H₅⁴⁺ as a twisted bow tie: a lower bound from the local energy, built term by term

An electron moves around these fixed nuclei, with positions (x, y, z) in bohr:
  1: charge 1 at (0, 0, 0)
  2: charge 1 at (0.56, 0, 1.22)
  3: charge 1 at (−0.56, 0, 1.22)
  4: charge 1 at (0, 0.56, −1.22)
  5: charge 1 at (0, −0.56, −1.22)
E is the ground-state energy. In atomic units, without the constant repulsion between the nuclei, H = −∇²/2 + V, where V is the sum over the nuclei of −(charge)/(distance from the nucleus). Write Δ for ∇².
A variational calculation with many Gaussians gives E ≈ −3.3901 (computed). The task is to prove a lower bound without a basis set.

Terms that are alike share a coefficient, and are written as sums:
  Σ is over all the nuclei
  Σ_A is over nucleus 1
  Σ_B is over nuclei 2, 3, 4 and 5
  Σ_K is over the pairs (2, 3) and (4, 5), 1.1 apart
  Σ_L is over the pairs (1, 2), (1, 3), (1, 4) and (1, 5), 1.3 apart
  Σ_T is over the triples (1, 2, 3) and (1, 4, 5)
Inside a sum, a, b and d are the electron's distances from the first, second and third nucleus. So |∇a| = 1 and Δa = 2/a, and c = ∇a·∇b is the cosine of the angle between the directions to the two nuclei. Also r² = x² + y² + z².

The local energy of φ = exp(−S) is
  W = Hφ/φ = V + ΔS/2 − |∇S|²/2.
For any state ψ, integration by parts gives ⟨ψ|H − W|ψ⟩ = ∫|∇ψ − ψ∇φ/φ|²/2 ≥ 0, so E ≥ inf W (Barta's inequality). Here S must be finite inside the region. It may have cusps, but no kink across a surface, which would add a delta function to W. W is concave in the coefficients of S, so optimizing them is a convex problem with one constraint for each configuration, and only a few constraints are active. Adding a multiple of f to S changes W at the rate Δf/2 − ∇S·∇f. It can raise the best bound by at most its coefficient times the sum of these rates, weighted by the active constraints' Lagrange multipliers. Limits are for ε → 0⁺. Where W diverges, the constraint is that its leading coefficient is not negative, and the rates are those of that coefficient. The rates use the printed coefficients. Multipliers and optimized values are only computed. The multipliers add up to 1, apart from those where W diverges, and negligible ones are left out. “Proved” means that W ≥ the bound was verified for all configurations by interval arithmetic on boxes, with 1/r as a coordinate far away, and with each pole bounded through its coefficient. Proved bounds are rounded down, and the gaps and their percentages come from the bounds and E as printed.

Start with S = α Σ_A(a) + β Σ_B(a), a product of orbitals on all the nuclei. W's poles at the nuclei must not be negative, so α ≥ 1 and β ≥ 1. But far away all the ∇a are parallel, so |∇S|² tends to at least 25, and the best bound is only −25/2. S needs each cusp only near its own nucleus.

Each new term comes from a scan of simple ones, with additive constants sized from the variational calculation. Every candidate in turn is added, with all the coefficients roughly optimized, and one is picked by how close its bound comes to the computed E, with a penalty for a long formula. The other candidates shown are sampled afterwards, favouring those that gain, but leaving out any that beat it or nearly tie. Pairs of the candidates shown are tried too, though some may be skipped. A pair is kept only if it looks clearly better than those tried that include the term picked and have no tiny coefficient. The search also tries dropping a term that it added earlier, or changing any additive constant in it. These tries are reported only when they are adopted.

Round 1. About 120 candidates are tried for a term γf, including these:
  f = Σ_K(1/(a² + b²)), Δf = Σ_K(−12/(a² + b²)² + 8a²/(a² + b²)³ + 8b²/(a² + b²)³ + 16abc/(a² + b²)³).
  f = Σ_K(ln(a + b)), Δf = Σ_K(2/(a(a + b)) + 2/(b(a + b)) − 2(1 + c)/(a + b)²).
  f = Σ_K((a − b)²), Δf = Σ_K(12 − 4a/b − 4b/a − 4c).
  f = Σ_L(b/(1 + a)), Δf = Σ_L(2/(b(1 + a)) − 2b/(a(1 + a)²) − 2c/(1 + a)² + 2b/(1 + a)³).
  f = Σ_K(ln(0.3 + ab)), Δf = Σ_K(2a/(b(0.3 + ab)) + 2b/(a(0.3 + ab)) + 2c/(0.3 + ab) − a²/(0.3 + ab)² − b²/(0.3 + ab)² − 2abc/(0.3 + ab)²).
  f = ln(2 Σ_A(exp(−a)) + Σ_B(exp(−a))).
  f = Σ_K(ln(3 + (a − b)²)), Δf = Σ_K(4(a − b)/(a(3 + (a − b)²)) − 4(a − b)/(b(3 + (a − b)²)) + 4(1 − c)/(3 + (a − b)²) + 8(a − b)²(c − 1)/(3 + (a − b)²)²).
With all the coefficients optimized again:
  f | best γ | bound
  Σ_K(1/(a² + b²)) | no gain (meaning under about 1% of what is left to gain)
  Σ_K(ln(a + b)) | 2.4 | −6.41
  Σ_K((a − b)²) | −0.31 | −5.94
  Σ_L(b/(1 + a)) | −1.1 | −4.96
  Σ_K(ln(0.3 + ab)) | 1.0 | −4.75
  ln(2 Σ_A(exp(−a)) + Σ_B(exp(−a))) | −1.9 | −3.46
  Σ_K(ln(3 + (a − b)²)) | −1.1 | −5.94
Keep ln(2 Σ_A(exp(−a)) + Σ_B(exp(−a))), so that S = α Σ_A(a) + β Σ_B(a) + γ ln(2 Σ_A(exp(−a)) + Σ_B(exp(−a))).
With γ = −1.9, β = 0.13 and α = −0.19, E ≥ −3.461 is proved, which leaves a gap of 0.071 to the computed E.
At the optimum, the active constraints are:
  (1) (0.54, 0, −0.19), 0.57 from nucleus 1: multiplier 0.69
  (2) (0.8, 0, 1.5), 0.37 from nucleus 2: multiplier 0.22
  (3) (0, 0.55, 0.81), 0.89 from nuclei 2 and 3: multiplier 0.09

Round 2. About 100 candidates are tried for a term δf, including these:
  f = Σ_K(ab/(3 + a + b)), Δf = Σ_K(2a/(b(3 + a + b)) + 2b/(a(3 + a + b)) + 2c/(3 + a + b) − 2a(2 + c)/(3 + a + b)² − 2b(2 + c)/(3 + a + b)² + 4ab(1 + c)/(3 + a + b)³).
  f = 1/Σ(a), for which, with m for the sum, ∇m = Σ((1)∇a), Δm = Σ(2/a) and Δf = 2|∇m|²/m³ − Δm/m².
  f = Σ_B(√(1 + a²)), Δf = Σ_B(3/√(1 + a²) − a²/((1 + a²)√(1 + a²))).
  f = Σ_B(a²/(1 + a)), Δf = Σ_B(6/(1 + a) − 6a/(1 + a)² + 2a²/(1 + a)³).
  f = Σ_T(abd/(a + b + d)²).
  f = Σ_K(ln(a² + b²)), Δf = Σ_K(12/(a² + b²) − 4a²/(a² + b²)² − 4b²/(a² + b²)² − 8abc/(a² + b²)²).
With all the coefficients optimized again:
  f | rates at (1), (2), (3) | weighted sum | best δ | bound
  Σ_K(ab/(3 + a + b)) | 0.22, −0.49, 0.082 | 0.051 | 0.087 | −3.455
  1/Σ(a) | −0.012, 0.082, 0.0077 | 0.010 | 0.72 | −3.452
  Σ_B(√(1 + a²)) | 1.1, −2.8, 0.90 | 0.22 | 0.17 | −3.424
  Σ_B(a²/(1 + a)) | 1.03, −2.79, 0.837 | 0.17 | 0.14 | −3.435
  Σ_T(abd/(a + b + d)²) | −0.026, −0.16, −0.087 | −0.061 | −0.21 | −3.445
  Σ_K(ln(a² + b²)) | −0.016, −2.6, 0.74 | −0.52 | −0.014 | −3.453
Keep Σ_B(√(1 + a²)), so that S = α Σ_A(a) + β Σ_B(a) + γ ln(2 Σ_A(exp(−a)) + Σ_B(exp(−a))) + δ Σ_B(√(1 + a²)).
With δ = 0.17, γ = −2.02, β = −0.007 and α = −0.277, E ≥ −3.424 is proved, which leaves a gap of 0.034.
At the optimum, the active constraints are:
  (1) (0, 0.56, 0.2), 0.59 from nucleus 1: multiplier 0.81
  (2) (0, 1.1, −2), 0.95 from nucleus 4: multiplier 0.15
  (3) (0, 0.64, −1.27), 0.094 from nucleus 4: multiplier 0.04

Round 3. About 90 candidates are tried for a term ηf, including these:
  f = 1/Σ(a).
  f = Σ_K((a − b)²/(a + b)²), Δf = Σ_K(4(a − b)/(a(a + b)²) − 4(a − b)/(b(a + b)²) + 4(1 − c)/(a + b)² − 4(a − b)²/(a(a + b)³) − 4(a − b)²/(b(a + b)³) + 12(1 + c)(a − b)²/(a + b)⁴).
  f = Σ_L((a − b)²), Δf = Σ_L(12 − 4a/b − 4b/a − 4c).
  f = ln(1 + r²), Δf = 6/(1 + r²) − 4r²/(1 + r²)².
  f = Σ_L(ab/(a + b)), Δf = Σ_L(2a/(b(a + b)) + 2b/(a(a + b)) + 2c/(a + b) − 2a(2 + c)/(a + b)² − 2b(2 + c)/(a + b)² + 4ab(1 + c)/(a + b)³).
  f = Σ_L(ln(a² + b²)), Δf = Σ_L(12/(a² + b²) − 4a²/(a² + b²)² − 4b²/(a² + b²)² − 8abc/(a² + b²)²).
  f = Σ_K((a − b)²).
With all the coefficients optimized again:
  f | rates at (1), (2), (3) | weighted sum | best η | bound
  1/Σ(a) | −0.0061, 0.068, −0.034 | 0.0039 | 0.10 | −3.423
  Σ_K((a − b)²/(a + b)²) | 0.10, 0.31, −16 | −0.51 | −0.0029 | −3.422
  Σ_L((a − b)²) | 3.3, −1.5, −25 | 1.4 | 0.0078 | −3.418
  ln(1 + r²) | 0.69, −1.4, −1.1 | 0.30 | 0.038 | −3.414
  Σ_L(ab/(a + b)) | −0.028, −3.4, 5.3 | −0.32 | −0.024 | −3.417
  Σ_L(ln(a² + b²)) | 1.23, −6.20, −4.88 | −0.13 | no gain
  Σ_K((a − b)²) | 0.49, −0.10, −20 | −0.42 | −0.0024 | −3.423
Some of their pairs, including the one that looked best, as ηf + ζg:
  f | g | best η, ζ | bound
  Σ_L(ln(a² + b²)) | Σ_K((a − b)²) | 0.0047, −0.0079 | −3.421
  Σ_L((a − b)²) | ln(1 + r²) | 0.00085, 0.035 | −3.414
  Σ_L((a − b)²) | Σ_L(ab/(a + b)) | 0.0052, −0.012 | −3.414
  Σ_L((a − b)²) | Σ_K((a − b)²) | 0.016, 0.012 | −3.410
Keep Σ_L((a − b)²) and Σ_K((a − b)²), so that S = α Σ_A(a) + β Σ_B(a) + γ ln(2 Σ_A(exp(−a)) + Σ_B(exp(−a))) + δ Σ_B(√(1 + a²)) + η Σ_L((a − b)²) + ζ Σ_K((a − b)²).
With ζ = 0.01, η = 0.015, δ = 0.16, γ = −2.23, β = −0.048 and α = −0.303, E ≥ −3.4106 is proved, which leaves a gap of 0.021.
At the optimum, the active constraints are:
  (1) (0.52, 0, −0.67), 0.85 from nucleus 1: multiplier 0.4
  (2) (1.04, 0, −1.04), 1.2 from nuclei 4 and 5: multiplier 0.34
  (3) (0, 0.56, 0.15), 0.58 from nucleus 1: multiplier 0.23
  (4) (0.62, 0, 1.23), 0.061 from nucleus 2: multiplier 0.03
  (5) (ε, 0, 0), on nucleus 1: εW → α − 0.657γ − 10.7η − 1 (to three digits), multiplier 0.18

Round 4. About 70 candidates are tried for a term κf, including these:
  f = ln(Σ(1/(0.5 + a)²)), for which, with m for the sum, ∇m = Σ((−2/(0.5 + a)³)∇a), Δm = Σ(6/(0.5 + a)⁴ − 4/(a(0.5 + a)³)) and Δf = Δm/m − |∇m|²/m².
  f = 1/Σ(1/(0.5 + a)), for which, with m for the sum, ∇m = Σ((−1/(0.5 + a)²)∇a), Δm = Σ(2/(0.5 + a)³ − 2/(a(0.5 + a)²)) and Δf = 2|∇m|²/m³ − Δm/m².
  f = Σ_B(ln(1 + a²)), Δf = Σ_B(6/(1 + a²) − 4a²/(1 + a²)²).
  f = Σ_A(ln(1 + a²)), Δf = Σ_A(6/(1 + a²) − 4a²/(1 + a²)²).
One more from the sample is left out, because its weighted sum of rates is unreliable.
With all the coefficients optimized again:
  f | rates at (1), (2), (3), (4), (5) | weighted sum | best κ | bound
  ln(Σ(1/(0.5 + a)²)) | 0.51, 1.2, 0.58, −38, −3.1 | −0.95 | −0.017 | −3.4047
  1/Σ(1/(0.5 + a)) | −0.018, −0.18, −0.024, 3.5, 0.23 | 0.072 | 0.27 | −3.4038
  Σ_B(ln(1 + a²)) | 1.0, −2.4, 0.42, 0.62, 0 | −0.30 | −0.016 | −3.4070
  Σ_A(ln(1 + a²)) | 0.27, −0.99, 0.74, −0.83, 0 | −0.083 | −0.080 | −3.4050
Keep 1/Σ(1/(0.5 + a)), so that S = α Σ_A(a) + β Σ_B(a) + γ ln(2 Σ_A(exp(−a)) + Σ_B(exp(−a))) + δ Σ_B(√(1 + a²)) + η Σ_L((a − b)²) + ζ Σ_K((a − b)²) + κ/Σ(1/(0.5 + a)).
With κ = 0.3, ζ = 0.022, η = 0.027, δ = 0.17, γ = −2.334, β = −0.099 and α = −0.311, E ≥ −3.4044 is proved, which leaves a gap of 0.014.
At the optimum, the active constraints are:
  (1) (0, 1.03, 1.12), 1.2 from nuclei 2 and 3: multiplier 0.404
  (2) (0.28, 0, 0.69), 0.60 from nucleus 2: multiplier 0.37
  (3) (0, 0.86, −1.28), 0.31 from nucleus 4: multiplier 0.13
  (4) (0, 0.43, −0.03), 0.43 from nucleus 1: multiplier 0.09
  (5) (0.01, 0.08, 0), 0.081 from nucleus 1: multiplier 0.006
  (6) (ε, 0, 0), on nucleus 1: εW → α − 0.657γ − 10.7η + 0.23κ − 1 (to three digits), multiplier 0.035

Round 5. About 60 candidates are tried for a term νf, including these:
  f = Σ_L(ln(3 + (a − b)²)), Δf = Σ_L(4(a − b)/(a(3 + (a − b)²)) − 4(a − b)/(b(3 + (a − b)²)) + 4(1 − c)/(3 + (a − b)²) + 8(a − b)²(c − 1)/(3 + (a − b)²)²).
  f = Σ_T(1/(a + b + d)).
  f = Σ_K(ab/(a + b)), Δf = Σ_K(2a/(b(a + b)) + 2b/(a(a + b)) + 2c/(a + b) − 2a(2 + c)/(a + b)² − 2b(2 + c)/(a + b)² + 4ab(1 + c)/(a + b)³).
  f = Σ_L(1/(1 + ab)), Δf = Σ_L(−2a/(b(1 + ab)²) − 2b/(a(1 + ab)²) − 2c/(1 + ab)² + 2a²/(1 + ab)³ + 2b²/(1 + ab)³ + 4abc/(1 + ab)³).
  f = 1/Σ(a).
  f = Σ_L((a − b)³), Δf = Σ_L(−6a²/b + 30a + 6b²/a − 30b − 12ac + 12bc).
With all the coefficients optimized again:
  f | rates at (1), (2), (3), (4), (5), (6) | weighted sum | best ν | bound
  Σ_L(ln(3 + (a − b)²)) | 0.46, 1.1, −0.94, −0.64, −23, −2.2 | 0.20 | 0.0078 | −3.4030
  Σ_T(1/(a + b + d)) | 0.33, −0.62, 0.38, −0.029, −2.9, −0.28 | −0.076 | −0.041 | −3.4024
  Σ_K(ab/(a + b)) | −0.78, 0.69, 0.14, 0.33, 0.57, 0 | −0.0085 | no gain
  Σ_L(1/(1 + ab)) | 1.4, −0.69, 0.81, −0.66, −45, −5.4 | −0.10 | −0.010 | −3.4036
  1/Σ(a) | 0.067, −0.091, 0.066, −0.051, −0.46, −0.035 | −0.0066 | −1.2 | −3.4014
  Σ_L((a − b)³) | 0.90, 6.1, −10, −6.4, 180, 22 | 2.6 | 0.0025 | −3.3994
Keep Σ_L((a − b)³), so that S = α Σ_A(a) + β Σ_B(a) + γ ln(2 Σ_A(exp(−a)) + Σ_B(exp(−a))) + δ Σ_B(√(1 + a²)) + η Σ_L((a − b)²) + ζ Σ_K((a − b)²) + κ/Σ(1/(0.5 + a)) + ν Σ_L((a − b)³).
With ν = 0.0025, κ = 0.34, ζ = 0.025, η = 0.047, δ = 0.19, γ = −2.6, β = −0.1815 and α = −0.334, E ≥ −3.3998 is proved, which leaves a gap of 0.0097.

In all, S = −0.334 Σ_A(a) − 0.1815 Σ_B(a) − 2.6 ln(2 Σ_A(exp(−a)) + Σ_B(exp(−a))) + 0.19 Σ_B(√(1 + a²)) + 0.047 Σ_L((a − b)²) + 0.025 Σ_K((a − b)²) + 0.34/Σ(1/(0.5 + a)) + 0.0025 Σ_L((a − b)³)
gives E ≥ −3.3998. The gap is 0.29% of the binding energy, −E.